Replacing the long-range repulsion in a 12-dot piece of the triangular lattice by a short-range lower bound

The dots, with one orbital each, lie on a triangular grid:

         1
   2   3   4   5
 6   7       8   9  10
      11          12

The 17 nearest-neighbour bonds are 2–3–4–5, 6–7, 8–9–10, 1–3, 1–4, 2–6, 2–7, 3–7, 4–8, 5–8, 5–9, 7–11, 9–12 and 10–12. The Hamiltonian is H = −t Σ hᵢⱼ + U Σ nᵢ↑nᵢ↓ + Σ Vᵢⱼnᵢnⱼ, where hᵢⱼ = Σσ (c†ᵢσ cⱼσ + h.c.) hops along a bond. Here t = 1 and U = 20, so energies are in units of t. The last sum has each pair of dots once. At r spacings apart, Vᵢⱼ is 4/r rounded to 0.01.

E₀ is the lowest energy of this finite extended Hubbard model with three electrons. How much of the repulsion can a short-range model keep, while staying below it as an operator?

Bounds are rounded outwards (lower ones down, upper ones up), and the uniform repulsion W is rounded down. Errors come from the printed numbers.

Up to one-body terms the repulsion is ½Σᵢⱼ Vᵢⱼnᵢnⱼ, with Vᵢᵢ = U. Some of its rows are:
dot 1: 20.00, 2.31, 4.00, 4.00, 2.31, 1.51, 2.00, 2.00, 1.51, 1.15, 1.51, 1.11
dot 2: 2.31, 20.00, 4.00, 2.00, 1.33, 4.00, 4.00, 1.51, 1.11, 0.87, 2.00, 0.92
dot 3: 4.00, 4.00, 20.00, 4.00, 2.00, 2.31, 4.00, 2.31, 1.51, 1.11, 2.31, 1.15
dot 4: 4.00, 2.00, 4.00, 20.00, 4.00, 1.51, 2.31, 4.00, 2.31, 1.51, 2.00, 1.51
dot 5: 2.31, 1.33, 2.00, 4.00, 20.00, 1.11, 1.51, 4.00, 4.00, 2.31, 1.51, 2.00
dot 6: 1.51, 4.00, 2.31, 1.51, 1.11, 20.00, 4.00, 1.33, 1.00, 0.80, 2.31, 0.87

Put xᵢ = nᵢ − ρᵢ, with ρ = (0.21, 0.29, 0.19, 0.34, 0.18, 0.32, 0.29, 0.15, 0.26, 0.37, 0.05, 0.35) rounded from the density of H's numerical ground state, so that Σxᵢ = 0; all eigenvalues below are on such neutral vectors. If V − W is positive semidefinite on them, dropping ½x·(V − W)x can only lower the energy. This is Onsager's argument, and it leaves the repulsion W and a one-body potential. The simpler model's ground state, tried in the full H, also gives an upper bound. A uniform on-site W can be as large as V's least eigenvalue, 14.497, whose charge pattern is (0.01, 0.23, −0.49, 0.53, −0.30, −0.18, 0.26, −0.26, 0.39, −0.07, −0.04, −0.08). With W = 14.49, the dropped term's mean in H's numerical ground state is spread over V's eigenvectors as follows.

eigenvalue v | ⟨x²⟩ along it | ½(v − 14.49)⟨x²⟩
14.497 | 0.2567 | 0.001
14.768 | 0.2435 | 0.034
15.369 | 0.2573 | 0.113
15.628 | 0.2469 | 0.140
15.753 | 0.2720 | 0.172
16.195 | 0.2817 | 0.240
16.574 | 0.2279 | 0.237
18.142 | 0.1432 | 0.261
19.282 | 0.1265 | 0.303
22.116 | 0.0657 | 0.251
27.049 | 0.0380 | 0.239

A small semidefinite program then chooses, for each of three ranges, a W that is positive semidefinite on neutral vectors and makes that mean nearly least, and V − W ⪰ 0 is checked exactly after rounding. The longest-ranged W is not shown. The table has each entry where some W isn't 0.

dot or pair | V | W on-site | W up to one bond
1 | 20.00 | 16.20 | 17.34
2 | 20.00 | 15.40 | 16.79
3 | 20.00 | 13.33 | 16.75
4 | 20.00 | 14.04 | 16.92
5 | 20.00 | 15.22 | 16.23
6 | 20.00 | 15.52 | 17.63
7 | 20.00 | 14.75 | 16.76
8 | 20.00 | 14.83 | 16.24
9 | 20.00 | 14.32 | 16.60
10 | 20.00 | 15.96 | 18.36
11 | 20.00 | 14.65 | 16.80
12 | 20.00 | 15.76 | 18.19
1–3 | 4.00 | 0 | 1.45
1–4 | 4.00 | 0 | 1.71
2–3 | 4.00 | 0 | 1.05
2–6 | 4.00 | 0 | 1.56
2–7 | 4.00 | 0 | 1.10
3–4 | 4.00 | 0 | 1.27
3–7 | 4.00 | 0 | 1.00
4–5 | 4.00 | 0 | 1.27
4–8 | 4.00 | 0 | 0.98
5–8 | 4.00 | 0 | 1.13
5–9 | 4.00 | 0 | 0.99
6–7 | 4.00 | 0 | 1.34
7–11 | 4.00 | 0 | 1.32
8–9 | 4.00 | 0 | 0.94
9–10 | 4.00 | 0 | 1.66
9–12 | 4.00 | 0 | 1.62
10–12 | 4.00 | 0 | 2.44

Each interacting model's energy is certified by Cholesky factorization in every spin sector, in about 0.05 s. The best determinant found, with Sᶻ = 3/2, gives −2.380, which is 0.188 above the last row's upper bound. Errors are measured from that bound, as shares of this correlation energy.

W | largest eigenvalue of V − W | dropped term's mean in H's state | Σ⟨nᵢ↑nᵢ↓⟩ in the simpler model | E₀ ≥ | E₀ ≤ | lower bound's error
none (Hartree) | 27.05 | 17.636 | 0.89 | −26.261 | 18.214 | 12603%
uniform on-site | 12.56 | 1.991 | 0.01 | −4.848 | −2.042 | 1213%
on-site | 12.01 | 1.379 | 0.01 | −4.290 | −1.957 | 916%
up to one bond | 6.42 | 0.486 | 0.01 | −3.082 | −2.536 | 273%
up to two bonds | 1.61 | 0.153 | 0.005 | −2.726 | −2.562 | 84%
all of V | 0.00 | 0.000 | 0.004 | −2.569 | −2.568 | –

Cutting V off in the fluctuations x, while keeping the one-body potential, isn't safe. Taking U alone or U and the bonds' Vᵢⱼ as W leaves least eigenvalues of −5.50 and −6.04 in V − W, and gives energies of about 1.267 and −2.378, both above E₀.